Model of an ion on sidebands of two modes with a Kerr term: which of two sectors lies lower

A doublet (σz = ±1, σ₊ = σ₋† = |↑⟩⟨↓|) couples to untruncated oscillators a and b. In units of a's quantum,
H = a†a + 0.5b†b + 0.25σz + 0.1a†²a² + 0.4(a²σ₊ + a†²σ₋) + 0.6(b†σ₊ + bσ₋).
E₁ is the lowest energy among the states that H connects to |0,1,↓⟩ (no quanta in a, one in b), and E₂ the same for |1,0,↓⟩. Enclose E₂ − E₁.

Bounds are rounded outwards (lower ones down, upper ones up), and pivots are rounded down. Gaps come from the printed numbers.

First sector. a²σ₊ annihilates |0,1,↓⟩, and b†σ₊ and a†²σ₋ alternately generate |0,1,↓⟩, |0,2,↑⟩, |2,2,↓⟩, |2,3,↑⟩, |4,3,↓⟩, …. In this chain d(n) = ⟨n|H|n⟩ and β(n) = ⟨n−1|H|n⟩², counting sites from 0.
|2j,j+1,↓⟩: d(2j) = 2j + 0.5(j+1) − 0.25 + 0.1(2j)(2j−1) = 0.4j² + 2.3j + 0.25, β(2j) = 0.16(2j)(2j−1).
|2j,j+2,↑⟩: d(2j+1) = 2j + 0.5(j+2) + 0.25 + 0.1(2j)(2j−1) = 0.4j² + 2.3j + 1.25, β(2j+1) = 0.36(j+2).
Thus d = 0.25, 1.25, 2.95, 3.95, 6.45, 7.45, 10.75, 11.75, … and β = 0, 0.72, 0.32, 1.08, 1.92, 1.44, 4.8, 1.8, ….

Second sector. a²σ₊ annihilates |1,0,↓⟩, and b†σ₊ and a†²σ₋ alternately generate |1,0,↓⟩, |1,1,↑⟩, |3,1,↓⟩, |3,2,↑⟩, |5,2,↓⟩, ….
|2j+1,j,↓⟩: d(2j) = (2j+1) + 0.5j − 0.25 + 0.1(2j+1)(2j) = 0.4j² + 2.7j + 0.75, β(2j) = 0.16(2j+1)(2j).
|2j+1,j+1,↑⟩: d(2j+1) = (2j+1) + 0.5(j+1) + 0.25 + 0.1(2j+1)(2j) = 0.4j² + 2.7j + 1.75, β(2j+1) = 0.36(j+1).
Thus d = 0.75, 1.75, 3.85, 4.85, 7.75, 8.75, 12.45, 13.45, … and β = 0, 0.36, 0.96, 0.72, 3.2, 1.08, 6.72, 1.44, ….

In the first sector, ψ = (50, −30, 6, −1) has Σψ² = 3437 and Σdψ² = 625 + 1125 + 106.2 + 3.95 = 1860.15, and the links subtract 2(1500√0.72 + 180√0.32 + 6√1.08) ≥ 2761.7, so ⟨H⟩ ≤ (1860.15 − 2761.7)/3437 ≤ −0.262. For any weight q > 0, a link can lower the energy by at most qψ(n)² + (β/q)ψ(n−1)², by a completed square. So H ≥ diag R, with R(n) = d(n) − q(n) − β(n+1)/q(n+1) and q(0) = 0. In the second sector, q(2j) = 1.25(2j+1) and q(2j+1) = 1.25(j+1) give, for n ≥ 1,
R(2j) = 0.4j² + 2.7j + 0.75 − 1.25(2j+1) − 0.288 = 0.4j² + 0.2j − 0.788,
R(2j+1) = 0.4j² + 2.7j + 1.75 − 1.25(j+1) − 0.128(2j+2) = 0.4j² + 1.194j + 0.244.
Beyond site 3, R(n) ≥ R(4) = 1.212 ≥ x = 0.405, so there the pivots of H − x, eliminated inwards by p(n) = d(n) − x − β(n+1)/p(n+1), are at least q(n). From q(4) = 6.25, rounding down:
p(3): 4.445 − 3.2/6.25 → 3.933
p(2): 3.445 − 0.72/3.933 → 3.261
p(1): 1.345 − 0.96/3.261 → 1.05
p(0): 0.345 − 0.36/1.05 → 0.002
All are positive, so E₂ ≥ 0.405 > −0.262 ≥ E₁.

Conversely, for E₂, ψ = (50, −29, 9, −2) has Σψ² = 3426 and Σdψ² = 1875 + 1471.75 + 311.85 + 19.4 = 3678, and the links subtract 2(1450√0.36 + 261√0.96 + 18√0.72) ≥ 2282, so ⟨H⟩ ≤ (3678 − 2282)/3426 ≤ 0.408. For E₁, q(2j) = 1.25(2j) and q(2j+1) = 1.25(j+2) give
R(2j) = 0.4j² + 2.3j + 0.25 − 1.25(2j) − 0.288 = 0.4j² − 0.2j − 0.038,
R(2j+1) = 0.4j² + 2.3j + 1.25 − 1.25(j+2) − 0.128(2j+1) = 0.4j² + 0.794j − 1.378.
Beyond site 3, R(n) ≥ R(4) = 1.162 ≥ x = −0.264, and from q(4) = 5:
p(3): 4.214 − 1.92/5 → 3.83
p(2): 3.214 − 1.08/3.83 → 2.932
p(1): 1.514 − 0.32/2.932 → 1.404
p(0): 0.514 − 0.72/1.404 → 0.001
Hence 0.667 ≤ E₂ − E₁ ≤ 0.408 + 0.264 = 0.672.

With more digits, and the two gaps' sum relative to the splitting of about 0.670:
last site kept | E₁ | E₂ | both gaps/splitting | decided | time
1 | [−0.268, −0.234] | [−0.19, 0.47] | 1.0 | yes | 5 ms
2 | [−0.2630, −0.2603] | [0.4043, 0.4106] | 0.013 | yes | 4 ms
3 | [−0.26292, −0.26266] | [0.40674, 0.40721] | 0.0011 | yes | 4 ms
4 | [−0.2628572, −0.2628483] | [0.406804, 0.406822] | 4.0e-5 | yes | 6 ms
So 0.669652 ≤ E₂ − E₁ ≤ 0.669680 from the last row, against 0.5 without the coupling. The last row's upper states have ⟨a†a⟩ ≈ 0.0211, ⟨b†b⟩ ≈ 1.28 and ⟨σz⟩ ≈ −0.469, against ⟨a†a⟩ ≈ 1.05, ⟨b†b⟩ ≈ 0.265 and ⟨σz⟩ ≈ −0.516 (uncertified).

With the couplings scaled by λ:
λ | E₂ − E₁
0.25 | [0.521, 0.522]
0.5 | [0.570, 0.571]
0.75 | [0.624, 0.625]
1 | [0.669, 0.670]
1.25 | [0.699, 0.700]
1.5 | [0.712, 0.713]
2 | [0.690, 0.691]